Building the Kantorovich potential of three electrons on 12 sites of a triangular lattice

A finite lattice model has three electrons, at most one per site. Along two unit vectors at 60°, the sites are A (2,0), B (3,0), C (4,0), D (1,1), E (2,1), F (3,1), G (4,1), H (0,2), J (1,2), K (2,2), L (3,2), M (4,2):

    A B C
   D E F G
  H J K L M

The Coulomb pair energy 100/r is rounded to w = 100, 58, 50, 38, 33, 29, 28, 25 at squared distances r² = 1, 3, 4, 7, 9, 12, 13, 16. The mean occupations are ρ = A 0.15, B 0.15, C 0.15, D 0.35, E 0.2, F 0.15, G 0.15, H 0.95, J 0.35, K 0.15, L 0.15, M 0.1. A plan is a mixture of configurations (lists of occupied sites) with these means, and V is the least mean repulsion of any plan. No quantum state with these occupations has less.

The pair energies are
    B   C   D   E   F   G   H   J   K   L   M
A 100  50 100 100  58  38  50  58  50  38  29
B     100  58 100 100  58  38  50  58  50  38
C          38  58 100 100  29  38  50  58  50
D             100  50  33 100 100  58  38  28
E                 100  50  58 100 100  58  38
F                     100  38  58 100 100  58
G                          28  38  58 100 100
H                             100  50  33  25
J                                 100  50  33
K                                     100  50
L                                         100

Given any potential u on the sites, call a configuration's repulsion minus its sum of u its net energy. If c is the lowest of the 220 net energies, averaging gives V ≥ c + Σ u_i ρ_i. Start from the potential of ρ less the one unit of charge nearest the site (its own first), rounded: u = A 97, B 91, C 72, D 144, E 134, F 98, G 67, H 119, J 147, K 105, L 78, M 57. The lowest is EHM, with c = 121 − 134 − 119 − 57 = −189, so V ≥ −189 + 338.6 = 149.6.

If every lowest configuration has at most k electrons in a set S, but ρ(S) > k, raising u on S by δ gains δ(ρ(S) − k), until a fuller configuration ties. Each step scans many sets for an S with a large gain. It lists the configurations that are lowest, then one that ties with them soonest and its present net energy.
1. S = ABDH has ρ = 1.6 but gets 1 from EHM. BDJ has 2 there, at 208 − 91 − 144 − 147 = −174, so δ = 15. Now u = (112, 106, 72, 159, 134, 98, 67, 134, 147, 105, 78, 57), c = −204, V ≥ 158.6.
2. S = CFGHJKLM has ρ = 2.15 but gets at most 2 from BDJ, EHM. CHJ has 3 there, at 167 − 72 − 134 − 147 = −186, so δ = 18. Now u = (112, 106, 90, 159, 134, 116, 85, 152, 165, 123, 96, 75), c = −240, V ≥ 161.3.
3. S = BDEHJKL has ρ = 2.3 but gets 2 from CHJ, EHM. DHL has 3 there, at 171 − 159 − 152 − 96 = −236, so δ = 4. Now u = (112, 110, 90, 163, 138, 116, 85, 156, 169, 127, 100, 75), c = −248, V ≥ 162.5.
4. S = ABDEFGJK has ρ = 1.65 but gets 1 from CHJ, DHL, EHM. BHJ has 2 there, at 188 − 110 − 156 − 169 = −247, so δ = 1. Now u = (113, 111, 90, 164, 139, 117, 86, 156, 170, 128, 100, 75), c = −249, V ≥ 163.15.
5. S = ABCDEGH has ρ = 2.1 but gets 2 from BHJ, BHK, CHJ, DFH, DGJ, DHL, EHM. DGH has 3 there, at 161 − 164 − 86 − 156 = −245, so δ = 4. Now u = (117, 115, 94, 168, 143, 117, 90, 160, 170, 128, 100, 75), c = −257, V ≥ 163.55.
6. S = ADEHJK has ρ = 2.15 but gets 2 from BHJ, BHK, CHJ, DFH, DGH, DGJ, DHL, EGH, EHM. AHK has 3 there, at 150 − 117 − 160 − 128 = −255, so δ = 2. Now u = (119, 115, 94, 170, 145, 117, 90, 162, 172, 130, 100, 75), c = −261, V ≥ 163.85.

The lowest configurations can now be mixed into ρ, and such a plan attains the bound:
probability | configuration | repulsion | sum of u
0.15 | AHK | 50 + 50 + 50 = 150 | 411
0.15 | BHJ | 38 + 50 + 100 = 188 | 449
0.15 | CHJ | 29 + 38 + 100 = 167 | 428
0.15 | DFH | 50 + 100 + 38 = 188 | 449
0.15 | DHL | 100 + 38 + 33 = 171 | 432
0.1 | EGH | 50 + 58 + 28 = 136 | 397
0.1 | EHM | 58 + 38 + 25 = 121 | 382
0.05 | DGJ | 33 + 100 + 38 = 171 | 432
Hence V = 0.15·150 + 0.15·188 + 0.15·167 + 0.15·188 + 0.15·171 + 0.1·136 + 0.1·121 + 0.05·171 = 163.85, which is 81.95 below the mean field, Σ_{i<j} w_ij ρ_i ρ_j ≈ 245.8. Relative to that 81.95, the gap was 17% initially, 6.4% after step 1, 1.6% after step 3 and 0.37% after step 5.

An error in the potential leaves the bound valid, at this price:
change | a lowest configuration | change in c | change in Σ u_i ρ_i | loss
u_H + 5 | AHK | −5 | 4.75 | 0.25
u_H − 5 | DGJ | 0 | −4.75 | 4.75
u_E + 5 | EGH | −5 | 1 | 4
u_E − 5 | AHK | 0 | −1 | 1
u_C + 5 | CHJ | −5 | 0.75 | 4.25
u_C − 5 | AHK | 0 | −0.75 | 0.75
u_K + 5 | AHK | −5 | 0.75 | 4.25
u_K − 5 | BHJ | 0 | −0.75 | 0.75